Building a superpotential for a donor with a Gaussian central cell, one function at a time

In the continuum in three dimensions, H = −½∇² + V(r) in atomic units, with V(r) = −1/r − 2e^(−r²). Bound the lowest level E with ℓ = 0 and with ℓ = 1 by factorizing H. Errors are relative to the binding energy.

Bounds are rounded outwards (lower ones down, upper ones up). Errors come from the printed numbers, unless stated otherwise.

For ℓ = 0 and any φ(r), let A = d/dr − 1/r + φ. On reduced radial functions H = ½A†A + L, where L = V + ½(φ′ + 2φ/r − φ²), so E ≥ inf L (Barta), as A†A ≥ 0. If the solution of Au = 0 has a finite norm and energy, it gives the upper bound ⟨L⟩. Maximizing inf L is a convex problem. Of 27 candidate terms, each step adds the one that does best and can be rounded and proved in interval arithmetic, with near ties going to the shorter formula. A few of the others, picked by rank, are compared with it, using unrounded and uncertified optima. The tables give each step's bounds, L at a few radii, and the time to round and prove the lower bound. Errors are measured from the middle of the node count's interval.

1. Alone, a constant leaves an error of 28%. Using 1/(2 + r) instead would make it 1.9 times as large, and using e^(−0.5r) instead would make it 2.1 times as large. With φ = 1.6, L = 0.6/r − 1.28 − 2e^(−r²) ≥ −1.68, tightest at r ≈ 0.60. Here u = r exp(−1.6r).
2. Adding r e^(−0.25r²) removes 94% of the error. That gain would be 84% as large with r e^(−0.5r), 50% with r/√(0.25 + r²) and under 1% with 1/r. With φ = 1 + 0.937r e^(−0.25r²), L = −0.5 + 1.4055e^(−0.25r²) − 0.937r e^(−0.25r²) − 0.23425r²e^(−0.25r²) − 0.4389845r²e^(−0.5r²) − 2e^(−r²) ≥ −1.334, tightest at r ≈ 0.61 and 1.6. Here u = r exp(1.874e^(−0.25r²) − r).
3. Adding r e^(−5r) removes 40% of the error. That gain would be 69% as large with r/(0.04 + r²), 53% with 1/√r and 41% with e^(−5r). With φ = 1.03 + 0.898r e^(−0.25r²) − 0.5r e^(−5r), L = 0.03/r − 0.53045 + 1.347e^(−0.25r²) − 0.92494r e^(−0.25r²) − 0.2245r²e^(−0.25r²) − 0.403202r²e^(−0.5r²) − 0.75e^(−5r) + 1.765r e^(−5r) + 0.449r²e^(−r(5 + 0.25r)) − 2e^(−r²) − 0.125r²e^(−10r) ≥ −1.326, tightest at r ≈ 0.68 and 1.6.

A validated node count gives −1.31382 < E < −1.31381.
step | lower | error | upper | error | L(0.1) | L(0.42) | L(0.8) | L(1.4) | L(3) | time
1 | −1.68 | 28% | −1.293 | 1.6% | 2.74 | −1.53 | −1.58 | −1.13 | −1.08 | 6 ms
2 | −1.334 | 1.5% | −1.3116 | 0.17% | −1.178 | −1.319 | −1.327 | −1.329 | −0.914 | 30 ms
3 | −1.326 | 0.93% | −1.3118 | 0.15% | −1.311 | −1.314 | −1.323 | −1.323 | −0.924 | 70 ms

Refitting without one term multiplies the final unrounded error by ∞ (a constant), 9.6 (r e^(−0.25r²)) and 1.7 (r e^(−5r)).

For ℓ = 1, L = V + ½(φ′ + 4φ/r − φ²).

1. Alone, 1/(5 + r) leaves an error of 30%. Using e^(−0.2r) instead would make it about the same, and using 1/√r instead would make it 2.0 times as large. With φ = 6.9/(5 + r), L = −1/r + 13.8/(r(5 + r)) − 27.255/(5 + r)² − 2e^(−r²) ≥ −0.204, tightest at r ≈ 4.1. Here u = r² (5 + r)^(−6.9).
2. Adding r/(1 + r²) removes 34% of the error. That gain would be 68% as large with r e^(−0.04r²). With φ = 3/(5 + r) + 1.2r/(1 + r²), L = −1/r + 6/(r(5 + r)) + 3/(1 + r²) − 6/(5 + r)² − 3.6r/((5 + r)(1 + r²)) − 1.92r²/(1 + r²)² − 2e^(−r²) ≥ −0.188, tightest at r ≈ 1.1 and 3.3. Here u = r² (5 + r)⁻³ (1 + r²)^(−0.6).
3. Adding e^(−0.2r) removes 26% of the error. That gain would be 91% as large with r/√(100 + r²). With φ = 8/(5 + r) + 1.3r/(1 + r²) − 1.1e^(−0.2r), L = −1/r − 2.2e^(−0.2r)/r + 0.11e^(−0.2r) + 16/(r(5 + r)) − 0.605e^(−0.4r) + 8.8e^(−0.2r)/(5 + r) + 3.25/(1 + r²) − 36/(5 + r)² + 1.43r e^(−0.2r)/(1 + r²) − 10.4r/((5 + r)(1 + r²)) − 2.145r²/(1 + r²)² − 2e^(−r²) ≥ −0.18, tightest at r ≈ 1.0 and 3.7.

A validated node count gives −0.15738 < E < −0.15737.
step | lower | error | upper | error | L(0.6) | L(1.8) | L(3.3) | L(5.6) | L(10) | time
1 | −0.204 | 30% | −0.1502 | 4.6% | 0.176 | −0.096 | −0.195 | −0.189 | −0.129 | 20 ms
2 | −0.188 | 19% | −0.142 | 9.8% | 0.081 | −0.137 | −0.187 | −0.154 | −0.100 | 40 ms
3 | −0.18 | 14% | −0.1561 | 0.81% | 0.028 | −0.119 | −0.177 | −0.168 | −0.138 | 70 ms

At step 2 the dual optimum (uncertified), the lowest-energy distribution that these terms can't rule out, puts probabilities 0.132 and 0.868 at r ≈ 1.05 and 3.35. Its ⟨r⟩ ≈ 3.05 and ⟨V⟩ ≈ −0.473 compare with the true 3.64 and −0.442.

These factorizations alone put the excitation energy between 1.131 and 1.170.